Magnetization steps of spins 1 on a 9-site fragment of the body-centred cubic lattice

All 9 sites have spin s = 1. H = Σ J Sᵢ·Sⱼ over 12 bonds:
J = 1 on 1–4, 1–5, 2–6, 2–7, 3–6, 3–7, 4–7, 5–7, 6–8, 6–9, 7–8, 7–9
Bound the lowest energy E(S) of each total spin. With M the total Sᶻ, which M are provably the ground state's in H − hM?

Bounds on E(S) are rounded outwards (lower ones down, upper ones up), and the largest ε is rounded up. Gaps, steps and percentages come from the printed numbers.

The polarized state has E(9) = 12×1 = 12. A magnon Σ uᵢS⁻ᵢ lowers this by ε if εuᵢ = Σⱼ J sⱼ(uᵢ − uⱼ). Here Σⱼ J sⱼ is 2 on {1…5,8,9}, 4 on {6} and 6 on {7}, which leads to ε(ε − 2)⁴(ε⁴ − 16ε³ + 84ε² − 160ε + 72) = 0. The largest ε is the top root of ε⁴ − 16ε³ + 84ε² − 160ε + 72, just under 7.3603. With each spin split into 2s spins 1/2, magnons are bosons whose hard cores and SᶻSᶻ repulsion (J > 0) only raise the energy, so E(9 − k) ≥ 12 − 7.3603k, and ε is the saturation field.

For S = 4, split H − 2M into solvable pieces and their symmetry images, whose minima add up to a lower bound. S(A) sums the spins on the sites A, and a ⊗ b → c gives the sizes of two spins and of their sum. M′ is a piece's own M:
  S₁·S(4,5) − 2M′ is least at 1 ⊗ 2 → 1: −3 − 2×1 = −5
  (1/3) S₆·S(2,3,8,9) is least at 1 ⊗ 4 → 3: (1/3)×(−5) = −5/3
  (1/6) S₇·S(2,4,5) is least at 1 ⊗ 3 → 2: (1/6)×(−4) = −2/3; likewise S₇·S(3,4,5), S₇·S(4,5,8) and S₇·S(4,5,9)
  (1/18) S₇·S(2,3,4,5) is least at 1 ⊗ 4 → 3: (1/18)×(−5) = −5/18 [6 images]
  (2/3) S(6,7)·S(2,3,8,9) − 2M′ is least at 2 ⊗ 4 → 2: (2/3)×(−10) − 2×2 = −32/3
Bonds in several pieces get their full J: 2/3 + 1/3 = 1 on 2–6; 2/3 + 1/6 + 3×1/18 = 1 on 2–7; 4×1/6 + 6×1/18 = 1 on 4–7 (and bonds equivalent by symmetry). The pieces' fields total 2 on every site. The sum is −5 − 5/3 − 4×2/3 − 6×5/18 − 32/3 = −65/3, so at M = S, E(S) ≥ −65/3 + 2S.

A moment bound minimizes ⟨H⟩ requiring only ⟨O†O⟩ ≥ 0 for spin polynomials O of a given degree (at degree 3, scalars and vectors on connected sites), and that S² acts as S(S+1) in the moments used. From degree 2 it also uses two facts about a sector's lowest state: ⟨[H, Sᵢ·Sⱼ×Sₖ]⟩ = 0, and ⟨[O, [H, O]]⟩ ≥ 0 for O = Σ c Sᵢ·Sⱼ. At S = 4 the sizes are 12 (<0.1 s), 117 (<0.1 s) and 303 (0.2 s) moments. Certified bounds on E(S), with the pieces retuned for each S:
S | multiplets | magnons ≥ | pieces ≥ | degree 1 ≥ | degree 2 ≥ | degree 3 ≥ | trial ≤
8 | 8 | 4.639 | 4.555 | −9.612 | 4.625 | 4.639 | 4.640
7 | 36 | −2.721 | −1.945 | −14.515 | −1.627 | −1.596 | −1.594
6 | 111 | −10.081 | −7.167 | −18.451 | −6.415 | −6.374 | −6.371
5 | 258 | −17.442 | −11.000 | −21.447 | −10.179 | −10.112 | −10.107
4 | 468 | −24.802 | −13.667 | −23.608 | −12.927 | −12.882 | −12.879
3 | 672 | −32.162 | −15.000 | −22.484 | −14.723 | −14.717 | −14.716
2 | 750 | −39.523 | −15.000 | −20.427 | −13.416 | −13.397 | −13.396
1 | 603 | −46.883 | −15.000 | −18.128 | −12.007 | −11.978 | −11.977
0 | 232 | −54.243 | −15.000 | −14.322 | −10.043 | −10.016 | −10.015

Relative to the spectrum's width, about 12 + 14.716 = 26.716, the worst gaps to the trial energies are 166% for magnons (at S = 0), 19% for pieces (at S = 0), 53% for degree 1 (at S = 8), 0.27% for degree 2 (at S = 5) and 0.019% for degree 3.

M = S is lowest wherever its trial energy − hS is below the lower bound − hS′ of every other spin S′. That proves these steps below saturation:
  M = 3 between h = 0 and −12.882 + 14.716 = 1.834
  M = 4 between h = −12.879 + 14.717 = 1.838 and −10.112 + 12.879 = 2.767
  M = 5 between h = −10.107 + 12.882 = 2.775 and −6.374 + 10.107 = 3.733
  M = 6 between h = −6.371 + 10.112 = 3.741 and −1.596 + 6.371 = 4.775
  M = 7 between h = −1.594 + 6.374 = 4.78 and 4.639 + 1.594 = 6.233
  M = 8 between h = 4.64 + 1.596 = 6.236 and 12 − 4.64 = 7.36
The widest of these, at 1/3 of the full M, spans 25% of the saturation field. With the upper and lower bounds swapped, the same test shows that S = 0, 1 and 2 are never lowest at any h ≥ 0. The graph is bipartite, so Lieb–Mattis gives S = 3 at h = 0 without any numerics.